A negative trion: a lower bound from the local energy, built term by term

Particles 1, 2 and 3 move with masses 1, 1 and 0.5 and charges −1, −1 and 1, and their centre of mass is at rest. The distances of 1 and 2 from 3 are a and b, and from each other u. Throughout, ∇² stands for Σ∇ᵢ²/mᵢ and ∇f·∇g for Σ∇ᵢf·∇ᵢg/mᵢ, summed over the moving particles. E is the ground-state energy. In units with ħ = 1, in which the Coulomb energy of unit charges at unit distance is 1,
  H = −∇²/2 + V, with V = −1/a − 1/b + 1/u.
A large variational calculation gives E ≈ −0.176344 (computed), and the continuum starts at −1/6. The task is to prove a lower bound without a basis set.

The configurations are |a − b| ≤ u ≤ a + b. The cosines of the triangle's angles at 1, 2 and 3 are c₁ = (a² + u² − b²)/(2au), c₂ = (b² + u² − a²)/(2bu) and c = (a² + b² − u²)/(2ab). The lowest state is unique and has no nodes, so it is a function of a, b and u that is symmetric in a and b. With Δ = ∇²,
  |∇a|² = 3, |∇b|² = 3, |∇u|² = 2, ∇a·∇b = 2c, ∇a·∇u = c₁, ∇b·∇u = c₂, Δa = 6/a, Δb = 6/b, Δu = 4/u.

The local energy of φ = exp(−S) is
  W = Hφ/φ = V + ΔS/2 − |∇S|²/2.
For any state ψ of this form, integration by parts gives ⟨ψ|H − W|ψ⟩ = ∫|∇ψ − ψ∇φ/φ|²/2 ≥ 0, so E ≥ inf W (Barta's inequality). Here S must be finite inside the region. It may have cusps, but no kink across a surface, which would add a delta function to W. W is concave in the coefficients of S, so optimizing them is a convex problem with one constraint for each configuration, and only a few constraints are active. Adding a multiple of f to S changes W at the rate Δf/2 − ∇S·∇f. It can raise the best bound by at most its coefficient times the sum of these rates, weighted by the active constraints' Lagrange multipliers. Limits are for ε → 0⁺. Where W diverges, the constraint is that its leading coefficient is not negative, and the rates are those of that coefficient. The rates use the printed coefficients. Multipliers and optimized values are only computed. The multipliers add up to 1, apart from those where W diverges, and negligible ones are left out. “Proved” means that W ≥ the bound, with its denominators cleared, was verified rigorously for all configurations by Bernstein subdivision. Proved bounds are rounded down, and the gaps and their percentages come from the bounds and E as printed.

Start with S = α(a + b) + βu, for which
  W = (3α − 1)/a + (3α − 1)/b + (2β + 1)/u − 3α² − β² − 2α²c − αβc₁ − αβc₂.
With β = 0 and α = 0.334, E ≥ −0.56 is proved, which leaves a gap of 0.38 to the computed E.
At the optimum, the active constraints are:
  (1) a = 1/ε + 10, b = 10, u = 1/ε (particle 1 far away, in line on the same side of 3): W → −5α² − β² + 0.3α − 0.1, multiplier 1
  (2) a = 10 + ε, b = ε, u = 10 (particle 2 at 3, in line on the same side of 3): εW → 3α − 1, multiplier 1
Constraint (1) lies on a = 1/ε + b, u = 1/ε, where
  W → (3α − 1)/b − 3(5α/3 + β/3)²/2 − 5(α − β)²/6.

Each new term comes from a scan of simple ones, with constants sized from the variational wave function. Every candidate in turn is added, with all the coefficients roughly optimized, and one is picked by how much of the gap it closes, with a penalty for a long Δf. The other candidates shown are sampled afterwards, favouring those that gain, but leaving out any that beat it or nearly tie. Pairs of the candidates shown are tried too, though some may be skipped. A pair is kept only if it looks clearly better than those tried that include the term picked and have no tiny coefficient. The search also tries dropping a term that it added earlier, or changing any constant in it. These tries are reported only when they are adopted.

Round 1. About 130 candidates are tried for a term γf, including these:
  f = ln(10 + a) + ln(10 + b), Δf = 6/(a(10 + a)) − 3/(10 + a)² + 6/(b(10 + b)) − 3/(10 + b)².
  f = b²/(a + u) + a²/(b + u), Δf = 18/(a + u) − 6b²/(a(a + u)²) − 4b²/(u(a + u)²) − 4b(2c + c₂)/(a + u)² + 2b²(5 + 2c₁)/(a + u)³ + 18/(b + u) − 6a²/(b(b + u)²) − 4a²/(u(b + u)²) − 4a(2c + c₁)/(b + u)² + 2a²(5 + 2c₂)/(b + u)³.
  f = ln(3 + a − b + u) + ln(3 − a + b + u).
  f = 1/(50 + a + b), Δf = −6/(a(50 + a + b)²) − 6/(b(50 + a + b)²) + 4(3 + 2c)/(50 + a + b)³.
  f = u²/(5 + a + b)², Δf = 12/(5 + a + b)² − 12u²/(a(5 + a + b)³) − 12u²/(b(5 + a + b)³) − 8u(c₁ + c₂)/(5 + a + b)³ + 12u²(3 + 2c)/(5 + a + b)⁴.
  f = a²/(10 + a) + b²/(10 + b), Δf = 18/(10 + a) − 18a/(10 + a)² + 6a²/(10 + a)³ + 18/(10 + b) − 18b/(10 + b)² + 6b²/(10 + b)³.
With all the coefficients optimized again:
  f | rates at (1), (2) | weighted sum | best γ | bound
  ln(10 + a) + ln(10 + b) | −0.072, 0.3 | 0.23 | 4.3 | −0.29
  b²/(a + u) + a²/(b + u) | −2.0, −3 | −5 | −0.068 | −0.36
  ln(3 + a − b + u) + ln(3 − a + b + u) | 0.1, 0.87 | 0.97 | no gain (meaning under about 1% of what is left to gain)
  1/(50 + a + b) | 0, −0.00083 | −0.00083 | no gain
  u²/(5 + a + b)² | 0, −0.18 | −0.18 | no gain
  a²/(10 + a) + b²/(10 + b) | −2.7, 0 | −2.7 | −0.42 | −0.28
Keep a²/(10 + a) + b²/(10 + b), so that S = α(a + b) + βu + γ(a²/(10 + a) + b²/(10 + b)).
With γ = −0.4, β = 0.13 and α = 0.45, E ≥ −0.282 is proved, which leaves a gap of 0.11.
At the optimum, the active constraints are:
  (1) a = 9.9, b = 1.7, u = 8.2 (in line on the same side of 3): multiplier 0.72
  (2) a = 1/ε + 2, b = 2, u = 1/ε + 4 (particle 1 far away, in line on opposite sides of 3): W → −α² − 2αβ − 47αγ/36 − β² − 47βγ/36 − 889γ²/864 + 3α/2 + 91γ/144 − 1/2, multiplier 0.28
Constraint (2) lies on a = 1/ε + 0.5ℓ, b = 0.5ℓ, u = 1/ε + ℓ for some ℓ, where
  W → 2(3α − 1)/ℓ + 9γ/(10 + 0.5ℓ) − 9γℓ/(2(10 + 0.5ℓ)²) + 3γℓ²/(4(10 + 0.5ℓ)³) − 3(α/3 + β/3 + γ − 2γℓ/(3(10 + 0.5ℓ)) + γℓ²/(6(10 + 0.5ℓ)²))²/2 − 5(α + β + γℓ/(10 + 0.5ℓ) − 0.25γℓ²/(10 + 0.5ℓ)²)²/6.

Round 2. About 120 candidates are tried for a term δf, including these:
  f = ln(100 + (a − b)²), Δf = 12(a − b)/(a(100 + (a − b)²)) − 12(a − b)/(b(100 + (a − b)²)) + 4(3 − 2c)/(100 + (a − b)²) + 8(2c − 3)(a − b)²/(100 + (a − b)²)².
  f = 1/(20 + a + b), Δf = −6/(a(20 + a + b)²) − 6/(b(20 + a + b)²) + 4(3 + 2c)/(20 + a + b)³.
  f = b²/(a + u) + a²/(b + u).
  f = ln(5 + a + b), Δf = 6/(a(5 + a + b)) + 6/(b(5 + a + b)) − 2(3 + 2c)/(5 + a + b)².
  f = u²/(50 + a + b), Δf = 12/(50 + a + b) − 6u²/(a(50 + a + b)²) − 6u²/(b(50 + a + b)²) − 4u(c₁ + c₂)/(50 + a + b)² + 4u²(3 + 2c)/(50 + a + b)³.
  f = u²/(30 + u), Δf = 12/(30 + u) − 12u/(30 + u)² + 4u²/(30 + u)³.
  f = (a − b)²/(5 + a + b), Δf = 12(a − b)/(a(5 + a + b)) − 12(a − b)/(b(5 + a + b)) + 4(3 − 2c)/(5 + a + b) − 6(a − b)²/(a(5 + a + b)²) − 6(a − b)²/(b(5 + a + b)²) + 4(3 + 2c)(a − b)²/(5 + a + b)³.
With all the coefficients optimized again:
  f | rates at (1), (2) | weighted sum | best δ | bound
  ln(100 + (a − b)²) | −0.15, 0 | −0.11 | −0.36 | −0.254
  1/(20 + a + b) | 0.00072, 0 | 0.00052 | 74 | −0.257
  b²/(a + u) + a²/(b + u) | −2.4, 0.90 | −1.5 | −0.074 | −0.230
  ln(5 + a + b) | −0.042, 0 | −0.030 | −1.2 | −0.258
  u²/(50 + a + b) | 0.089, −2.1 | −0.52 | −0.022 | −0.275
  u²/(30 + u) | 0.099, −0.64 | −0.11 | −0.052 | −0.276
  (a − b)²/(5 + a + b) | −1.1, −1.1 | −1.1 | −0.068 | −0.239
Keep b²/(a + u) + a²/(b + u), so that S = α(a + b) + βu + γ(a²/(10 + a) + b²/(10 + b)) + δ(b²/(a + u) + a²/(b + u)).
With δ = −0.07, γ = −0.1, β = 0.04 and α = 0.32, E ≥ −0.233 is proved, which leaves a gap of 0.057.
At the optimum, the active constraints are:
  (1) a = 5.7, b = 2, u = 5.9 (86° apart as seen from 3): multiplier 0.74
  (2) a = 1/ε + 3.7, b = 3.7, u = 1/ε (particle 1 far away, in line on the same side of 3): multiplier 0.26

Round 3. About 120 candidates are tried for a term ηf, including these:
  f = ab/(50 + a + b), Δf = 6a/(b(50 + a + b)) + 6b/(a(50 + a + b)) + 4c/(50 + a + b) − 4a(3 + c)/(50 + a + b)² − 4b(3 + c)/(50 + a + b)² + 4ab(3 + 2c)/(50 + a + b)³.
  f = au/(a + u) + bu/(b + u).
  f = u²/(10 + a + b + u), Δf = 12/(10 + a + b + u) − 6u²/(a(10 + a + b + u)²) − 6u²/(b(10 + a + b + u)²) − 4u(3 + c₁ + c₂)/(10 + a + b + u)² + 4u²(4 + 2c + c₁ + c₂)/(10 + a + b + u)³.
  f = (a − b)²/(5 + a + b)³, Δf = 12(a − b)/(a(5 + a + b)³) − 12(a − b)/(b(5 + a + b)³) + 4(3 − 2c)/(5 + a + b)³ − 18(a − b)²/(a(5 + a + b)⁴) − 18(a − b)²/(b(5 + a + b)⁴) + 24(3 + 2c)(a − b)²/(5 + a + b)⁵.
  f = u², Δf = 12. It makes ε²W → −4η² at a = 1/ε + 10, b = 10, u = 1/ε, so η = 0.
With all the coefficients optimized again:
  f | rates at (1), (2) | weighted sum | best η | bound
  ab/(50 + a + b) | 0.046, −0.27 | −0.036 | −0.039 | −0.229
  au/(a + u) + bu/(b + u) | −0.012, −0.52 | −0.14 | −0.17 | −0.212
  u²/(10 + a + b + u) | −0.0067, 0.36 | 0.089 | 0.26 | −0.217
  (a − b)²/(5 + a + b)³ | 0.0013, 0 | 0.00096 | 5.6 | −0.226
Keep au/(a + u) + bu/(b + u), so that S = α(a + b) + βu + γ(a²/(10 + a) + b²/(10 + b)) + δ(b²/(a + u) + a²/(b + u)) + η(au/(a + u) + bu/(b + u)).
With η = −0.17, δ = −0.105, γ = −0.13, β = 0.03 and α = 0.434, E ≥ −0.213 is proved, which leaves a gap of 0.037.
At the optimum, the active constraints are:
  (1) a = 7.4, b = 2.3, u = 7.6 (86° apart as seen from 3): multiplier 0.83
  (2) a = 1.2/ε, b = 1/ε, u = 0.2/ε (both far away, in line on the same side of 3): multiplier 0.1
  (3) a = 1/ε + 2, b = 2, u = 1/ε (particle 1 far away, in line on the same side of 3): multiplier 0.07

Round 4. About 120 candidates are tried for a term ζf, including these:
  f = b²/(5 + a + u)² + a²/(5 + b + u)².
  f = ln(20 + a) + ln(20 + b), Δf = 6/(a(20 + a)) − 3/(20 + a)² + 6/(b(20 + b)) − 3/(20 + b)².
  f = (a − b)²/(20 + a + b), Δf = 12(a − b)/(a(20 + a + b)) − 12(a − b)/(b(20 + a + b)) + 4(3 − 2c)/(20 + a + b) − 6(a − b)²/(a(20 + a + b)²) − 6(a − b)²/(b(20 + a + b)²) + 4(3 + 2c)(a − b)²/(20 + a + b)³.
  f = b(a − u)/(50 + a + u) + a(b − u)/(50 + b + u).
With all the coefficients optimized again:
  f | rates at (1), (2), (3) | weighted sum | best ζ | bound
  b²/(5 + a + u)² + a²/(5 + b + u)² | 0.016, 0, 0 | 0.013 | 0.39 | −0.209
  ln(20 + a) + ln(20 + b) | 0.0051, 0, 0.020 | 0.0056 | 0.85 | −0.207
  (a − b)²/(20 + a + b) | 0.039, 0.056, −2.4 | −0.13 | −0.038 | −0.211
  b(a − u)/(50 + a + u) + a(b − u)/(50 + b + u) | 0.037, −2.6, 1.9 | −0.096 | no gain
Keep ln(20 + a) + ln(20 + b), so that S = α(a + b) + βu + γ(a²/(10 + a) + b²/(10 + b)) + δ(b²/(a + u) + a²/(b + u)) + η(au/(a + u) + bu/(b + u)) + ζ(ln(20 + a) + ln(20 + b)).
With ζ = 0.9, η = −0.19, δ = −0.11, γ = −0.09, β = 0.02 and α = 0.392, E ≥ −0.208 is proved, which leaves a gap of 0.032.
At the optimum, the active constraints are:
  (1) a = 9.1, b = 3.2, u = 8.5 (69° apart as seen from 3): multiplier 0.861
  (2) a = 5.5, b = 0.7, u = 6.2 (in line on opposite sides of 3): multiplier 0.08
  (3) a = 1/ε + 1.5, b = 1.5, u = 1/ε + 3 (particle 1 far away, in line on opposite sides of 3): multiplier 0.04
  (4) a = 1.08/ε, b = 1/ε, u = 0.08/ε (both far away, in line on the same side of 3): multiplier 0.01
  (5) a = 21.5, b = 1.5, u = 22 (108° apart as seen from 3): multiplier 0.009

Round 5. About 110 candidates are tried for a term κf, including these:
  f = ln(50 + a + b), Δf = 6/(a(50 + a + b)) + 6/(b(50 + a + b)) − 2(3 + 2c)/(50 + a + b)².
  f = 1/(50 + a + u) + 1/(50 + b + u), Δf = −6/(a(50 + a + u)²) − 4/(u(50 + a + u)²) + 2(5 + 2c₁)/(50 + a + u)³ − 6/(b(50 + b + u)²) − 4/(u(50 + b + u)²) + 2(5 + 2c₂)/(50 + b + u)³.
  f = ln(20 + a + b), Δf = 6/(a(20 + a + b)) + 6/(b(20 + a + b)) − 2(3 + 2c)/(20 + a + b)².
  f = ln(30 + (a − b)²), Δf = 12(a − b)/(a(30 + (a − b)²)) − 12(a − b)/(b(30 + (a − b)²)) + 4(3 − 2c)/(30 + (a − b)²) + 8(2c − 3)(a − b)²/(30 + (a − b)²)².
  f = ln(50 + a² + b²), Δf = 8(225 + 2a² + 2b² + u²)/(50 + a² + b²)².
  f = ln(3 + u), Δf = 4/(u(3 + u)) − 2/(3 + u)².
With all the coefficients optimized again:
  f | rates at (1), (2), (3), (4), (5) | weighted sum | best κ | bound
  ln(50 + a + b) | −0.0087, 0.076, 0, 0, 0.014 | −0.0013 | −5.4 | −0.206
  1/(50 + a + u) + 1/(50 + b + u) | 0.00013, −0.0011, 0, 0, −0.000099 | 0.000023 | no gain
  ln(20 + a + b) | −0.0185, 0.161, 0, 0, 0.0234 | −0.0028 | −1.5 | −0.206
  ln(30 + (a − b)²) | −0.048, −0.49, 0, 0, −0.11 | −0.082 | −0.042 | −0.205
  ln(50 + a² + b²) | −0.041, 0.21, 0, 0, 0.0096 | −0.018 | −0.32 | −0.203
  ln(3 + u) | −0.0032, −0.038, 0, 0, −0.011 | −0.0059 | −0.20 | −0.206
Keep ln(50 + a² + b²), so that S = α(a + b) + βu + γ(a²/(10 + a) + b²/(10 + b)) + δ(b²/(a + u) + a²/(b + u)) + η(au/(a + u) + bu/(b + u)) + ζ(ln(20 + a) + ln(20 + b)) + κ ln(50 + a² + b²).
With κ = −0.3, ζ = 2.6, η = −0.19, δ = −0.092, γ = −0.05, β = 0.03 and α = 0.316, E ≥ −0.205 is proved, which leaves a gap of 0.029.
At the optimum, the active constraints are:
  (1) a = 5.6, b = 2.5, u = 6 (87° apart as seen from 3): multiplier 0.46
  (2) a = 16, b = 5, u = 13 (46° apart as seen from 3): multiplier 0.35
  (3) a = 1/ε + 1.45, b = 1.45, u = 1/ε + 2.9 (particle 1 far away, in line on opposite sides of 3): multiplier 0.1
  (4) a = 51.6, b = 1.8, u = 50.5 (52° apart as seen from 3): multiplier 0.06
  (5) a = 5.5, b = 0.7, u = 6.2 (in line on opposite sides of 3): multiplier 0.03

Round 6. The term a²/(10 + a) + b²/(10 + b) now adds little, as the others alone can reach −0.2042.
Drop it, so that S = α(a + b) + βu + δ(b²/(a + u) + a²/(b + u)) + η(au/(a + u) + bu/(b + u)) + ζ(ln(20 + a) + ln(20 + b)) + κ ln(50 + a² + b²).
With κ = −0.4, ζ = 4, η = −0.16, δ = −0.083, β = 0.03 and α = 0.222, E ≥ −0.205 is proved, which leaves a gap of 0.029.
At the optimum, the active constraints are:
  (1) a = 18.4, b = 4.7, u = 15.3 (43° apart as seen from 3): multiplier 0.47
  (2) a = 5, b = 2.3, u = 5.5 (90° apart as seen from 3): multiplier 0.36
  (3) a = 1/ε + 1.5, b = 1.5, u = 1/ε + 3 (particle 1 far away, in line on opposite sides of 3): multiplier 0.14
  (4) a = 4.9, b = 0.6, u = 5.5 (in line on opposite sides of 3): multiplier 0.03

Round 7. About 120 candidates are tried for a term γf, including these:
  f = ln(20 + a + b).
  f = ab/(50 + a + b).
  f = ln(50 + u²), Δf = 12/(50 + u²) − 8u²/(50 + u²)².
  f = ln(200 + u²), Δf = 12/(200 + u²) − 8u²/(200 + u²)².
  f = (a − b)²/(30 + u)², Δf = 12(a − b)/(a(30 + u)²) − 12(a − b)/(b(30 + u)²) + 4(3 − 2c)/(30 + u)² − 8(a − b)²/(u(30 + u)³) + 8(a − b)(c₂ − c₁)/(30 + u)³ + 12(a − b)²/(30 + u)⁴.
One more from the sample is left out, because its weighted sum of rates is unreliable.
With all the coefficients optimized again:
  f | rates at (1), (2), (3), (4) | weighted sum | best γ | bound
  ln(20 + a + b) | −0.029, 0.012, 0, 0.20 | −0.0033 | −0.33 | −0.2038
  ab/(50 + a + b) | −0.14, 0.029, 0.97, 0.34 | 0.091 | 0.023 | −0.2032
  ln(50 + u²) | 0.0088, 0.011, 0, −0.022 | 0.0074 | 0.56 | −0.2024
  ln(200 + u²) | 0.0084, 0.0081, 0, −0.0034 | 0.0068 | 1.8 | −0.1973
  (a − b)²/(30 + u)² | −0.0024, 0.0030, 0, −0.016 | −0.00053 | no gain
Keep ln(200 + u²), so that S = α(a + b) + βu + δ(b²/(a + u) + a²/(b + u)) + η(au/(a + u) + bu/(b + u)) + ζ(ln(20 + a) + ln(20 + b)) + κ ln(50 + a² + b²) + γ ln(200 + u²).
With γ = 2, κ = −0.6, ζ = 5.6, η = −0.22, δ = −0.084, β = −0.075 and α = 0.201, E ≥ −0.198 is proved, which leaves a gap of 0.022.

So far, S = 0.201(a + b) − 0.075u − 0.084(b²/(a + u) + a²/(b + u)) − 0.22(au/(a + u) + bu/(b + u)) + 5.6(ln(20 + a) + ln(20 + b)) − 0.6 ln(50 + a² + b²) + 2 ln(200 + u²)
gives E ≥ −0.198. The gap is 5.6% of the first one, and 220% of the binding energy. Optimized, all the terms give −0.197, and leaving out one that was added earlier would give:
  without b²/(a + u) + a²/(b + u): −0.219
  without au/(a + u) + bu/(b + u): −0.218
  without ln(20 + a) + ln(20 + b): −0.347
  without ln(50 + a² + b²): −0.212

The search went further. Those steps are left out, as each gained little or was not proved, but they did lead to a better bound. The best one proved is E ≥ −0.1964, which leaves a gap of 0.020, and comes from
  S = 0.214(a + b) − 0.07u − 0.093(b²/(a + u) + a²/(b + u)) − 0.23(au/(a + u) + bu/(b + u)) + 5.8(ln(20 + a) + ln(20 + b)) − 0.8 ln(50 + a² + b²) + 2 ln(200 + u²) + 0.2(a − b)²/(3 + u)².